A waveguide of width 4 with one bulge

x | 0 | 4 | 10 | 13 | 17 | 23
ceiling | 4 | 3 | 2 | 5 | 2 | 4
floor | 0 | 0 | 0 | 0 | 0 | 0

Two hard walls run straight between these heights, and level beyond them. Bound the eigenvalues λₙ of −∇² below the continuum.

Bounds are rounded outwards (lower ones down, upper ones up).

The continuum's edge is π²/16 = 0.6168503. A cross-section of width w costs at least V = π²/w², so the lowest level of −f″ + Vf is a lower bound. Trial states f(x) times the local transverse ground state instead see W = V + (π²(a² + ab + b²)/3 + (a − b)²/4)/w², where a and b are the floor's and ceiling's slopes. So every level of −f″ + Wf is an upper bound (Born–Huang).

x | w | a, b | Ww²
0 to 4 | 4 to 3 | 0, −1/4 | 49π²/48 + 1/64 = 10.09
4 to 10 | 3 to 2 | 0, −1/6 | 109π²/108 + 1/144 = 9.968
10 to 13 | 2 to 5 | 0, 1 | 4π²/3 + 1/4 = 13.41
13 to 17 | 5 to 2 | 0, −3/4 | 19π²/16 + 9/64 = 11.86
17 to 23 | 2 to 4 | 0, 1/3 | 28π²/27 + 1/36 = 10.26

At the energy edge − κ², the solution that decays on the left starts with f′/f = κ. By Sturm, a level lies lower exactly if f has a node or ends with f′/f < −κ. In unit steps, integrate with each step's least V at κ = 0, and with its largest W at κ = 0. The integration carries unrounded values.

to x | w there | least V | f′/f | largest W | f′/f
1 | 15/4 | 0.617 | 0 | 0.718 | 0.097
2 | 7/2 | 0.702 | 0.083 | 0.824 | 0.267
3 | 13/4 | 0.806 | 0.242 | 0.955 | 0.461
4 | 3 | 0.934 | 0.434 | 1.121 | 0.641
5 | 17/6 | 1.097 | 0.617 | 1.242 | 0.757
6 | 8/3 | 1.229 | 0.745 | 1.402 | 0.863
7 | 5/2 | 1.388 | 0.854 | 1.595 | 0.970
8 | 7/3 | 1.579 | 0.962 | 1.831 | 1.086
9 | 13/6 | 1.813 | 1.078 | 2.123 | 1.215
10 | 2 | 2.102 | 1.206 | 2.492 | 1.359
11 | 3 | 1.097 | 0.793 | 3.352 | 1.642
12 | 4 | 0.617 | 0.442 | 1.490 | 1.017
13 | 5 | 0.395 | 0.137 | 0.838 | 0.628
14 | 17/4 | 0.395 | −0.090 | 0.657 | 0.412
15 | 7/2 | 0.546 | −0.179 | 0.968 | 0.531
16 | 11/4 | 0.806 | −0.001 | 1.568 | 0.897
17 | 2 | 1.305 | 0.564 | 2.965 | 1.495
18 | 7/3 | 1.813 | 1.018 | 2.566 | 1.402
19 | 8/3 | 1.388 | 0.901 | 1.885 | 1.152
20 | 3 | 1.097 | 0.739 | 1.443 | 0.945
21 | 10/3 | 0.888 | 0.589 | 1.140 | 0.770
22 | 11/3 | 0.734 | 0.448 | 0.924 | 0.617
23 | 4 | 0.617 | 0.309 | 0.763 | 0.476

The first ends above 0 with no node, so no level is below the edge. The second fails to show binding. These and finer steps give these levels, where with V only the first is a bound:

step | levels with V | with W
1 | unbound | unbound
1/4 | unbound | unbound
1/32 | unbound | unbound

Neumann cuts at x = 0 and 23 leave level 1 at or above 0.8462, so no level lies below the edge.